Stability against breakup of charges (+3, −2, +2, −2) of masses (∞, 3, 1, 1)

Four point charges move in continuous three-dimensional space, with H = Σ pᵢ²/2mᵢ + Σᵢ<ⱼ qᵢqⱼ/rᵢⱼ and ħ = 1. Particles 1 to 4 have charges +3, −2, +2, −2 and masses ∞, 3, 1, 1. E is the bottom of the spectrum. Labels such as 12 name groups of particles. Is there a bound state, and by how much?

All bounds are rounded outwards (lower ones down, upper ones up), with T and the required −V rounded up. Percentages come from the printed numbers and, except the first trial function's, are rounded down.

By the HVZ theorem the continuum starts at the lowest breakup into two fragments. A trial energy proves binding only against lower bounds on those. A fragment with no attraction counts as 0, and a pair with attraction −g/r and ν = 1/mᵢ + 1/mⱼ has −g²/(2ν). Triples are bounded below by a verified local energy (Barta) or by their pairs. Upper bounds come from Gaussians or from their own breakups. Rounded outwards:
12: g = 6, ν = 1/3, energy −54
14: g = 6, ν = 1, energy −18
23: g = 4, ν = 4/3, energy −6
34: g = 4, ν = 2, energy −4
123: [−54.076, −54.000], not shown to be below its pair 12
124: [−56.459, −56.310], at least 4.2% below its pair 12
134: [−18.026, −18.000], not shown to be below its pair 14
234: [−6.014, −6.000], not shown to be below its pair 23

The breakups are:
fragments | their charges | energy
12 + 34 | +1, 0 | −58
124 + 3 | −1, +2 | [−56.459, −56.310]
123 + 4 | +3, −2 | [−54.076, −54.000]
14 + 23 | +1, 0 | −24
134 + 2 | +3, −2 | [−18.026, −18.000]
234 + 1 | −2, +3 | [−6.014, −6.000]
13 + 24 | +5, −4 | 0
The lowest is 12 + 34.

A first trial function is exp(−Σ aᵢⱼrᵢⱼ²), with a₁₂ = 92, a₁₄ = 0.069, a₂₃ = 0.017, a₃₄ = 1.1 and the rest zero. Its kinetic energy is (3/2)Σaν ≈ (3/2)(92 × 1/3 + 0.069 × 1 + 0.017 × 4/3 + 1.1 × 2) ≈ 49.4. Each ⟨1/r⟩ is √(8/(πΩ)), where Ω is the pair's resistance in a network of conductances aᵢⱼ: Ω₁₂ = 0.01087, Ω₁₃ = 12.21, Ω₁₄ = 11.66, Ω₂₃ = 12.21, Ω₂₄ = 11.67, Ω₃₄ = 0.8980. The potential energy is −6 × 15.31 + 6 × 0.4567 − 6 × 0.4673 − 4 × 0.4567 + 4 × 0.4671 − 4 × 1.684 ≈ −98.6. The total, about −49.2, is 15% short of −58.000.

Sums of such Gaussians, with every aᵢⱼ locally optimized as a random search adds terms, under a growing cap on their widths, give in ball arithmetic the upper bounds U. Margins are relative, and rounded down.
Gaussians | U | margin below −58.000 | seconds
1 | −49.2 | −15.2% | 0.04
3 | −57.0 | −1.73% | 0.1
8 | −57.8 | −0.345% | 0.4
20 | −57.994 | −0.0104% | 0.9
60 | −58.195 | 0.336% | 2.2
200 | −58.209 | 0.360% | 8.0

U first passes −58.000 with 60 Gaussians. The system is bound, by at least 0.209. A separate splitting of H into triples gives E ≥ −58.96, so the binding energy is at most 0.960.

In the last trial state (⟨1/r⟩ is rounded so as to raise the energy, and ⟨r⟩ is uncertified):
pairs | qᵢqⱼ | ⟨1/r⟩ | ⟨r⟩ | ⟨r⟩ of the pair alone
12 | −6 | 17.922 | 0.0839 | 0.0833
13 | +6 | 1.0295 | 1.27 | –
14 | −6 | 1.8410 | 0.942 | 0.250
23 | −4 | 1.0310 | 1.27 | 0.500
24 | +4 | 1.7559 | 0.949 | –
34 | −4 | 1.7278 | 0.894 | 0.750
Its potential energy is thus V ≤ −116.41, and its kinetic energy is found to be T ≤ 160.74/m₂ + 1.5919/m₃ + 3.0398/m₄. For other masses the same state, best dilated, gives E ≤ −V²/(4T). That proves binding if it's below each breakup whose fragments don't have opposite charges, since a 1/r tail binds any that do. For example:
change | T | E ≤ | those breakups ≥ | verdict
m₂ × 0.5 | 111.80 | −30.30 | −31.00 (12 + 34) | undecided
m₂ × 0.9 | 64.166 | −52.79 | −52.60 (12 + 34) | bound
m₂ × 1.1 | 53.341 | −63.51 | −63.40 (12 + 34) | bound
m₂ × 2 | 31.422 | −107.81 | −112.00 (12 + 34) | undecided
m₃ × 0.5 | 59.804 | −56.64 | −56.67 (12 + 34) | undecided
m₃ × 0.9 | 58.389 | −58.02 | −57.79 (12 + 34) | bound
m₃ × 1.1 | 58.067 | −58.34 | −58.20 (12 + 34) | bound
m₃ × 2 | 57.416 | −59.00 | −59.34 (12 + 34) | undecided
m₄ × 0.5 | 61.252 | −55.30 | −56.67 (12 + 34) | undecided
m₄ × 0.9 | 58.550 | −57.86 | −57.79 (12 + 34) | bound
m₄ × 1.1 | 57.936 | −58.47 | −58.20 (12 + 34) | bound
m₄ × 2 | 56.692 | −59.75 | −59.34 (12 + 34) | bound
At the original masses it's enough that −V ≥ 116.22 > √(4 × 58.212 × 58.000). The repulsions add up to at most 13.21 and can only raise thresholds, so they could all be 1.4% stronger.

Suppose that only one level of the trial state's symmetry lay below ρ = −58.000, which isn't proved. With the state's variance of 75.1 and ρ − U ≥ 0.209, Temple's inequality would give E ≥ −58.20916 − 75.1/0.209 ≥ −418, no better than −58.96. A further calculation, which weights the residual by the inverse kinetic energy (Lehmann and Goerisch), would give −58.351. Without the hypothesis, this shows only that some level lies between that value and ρ.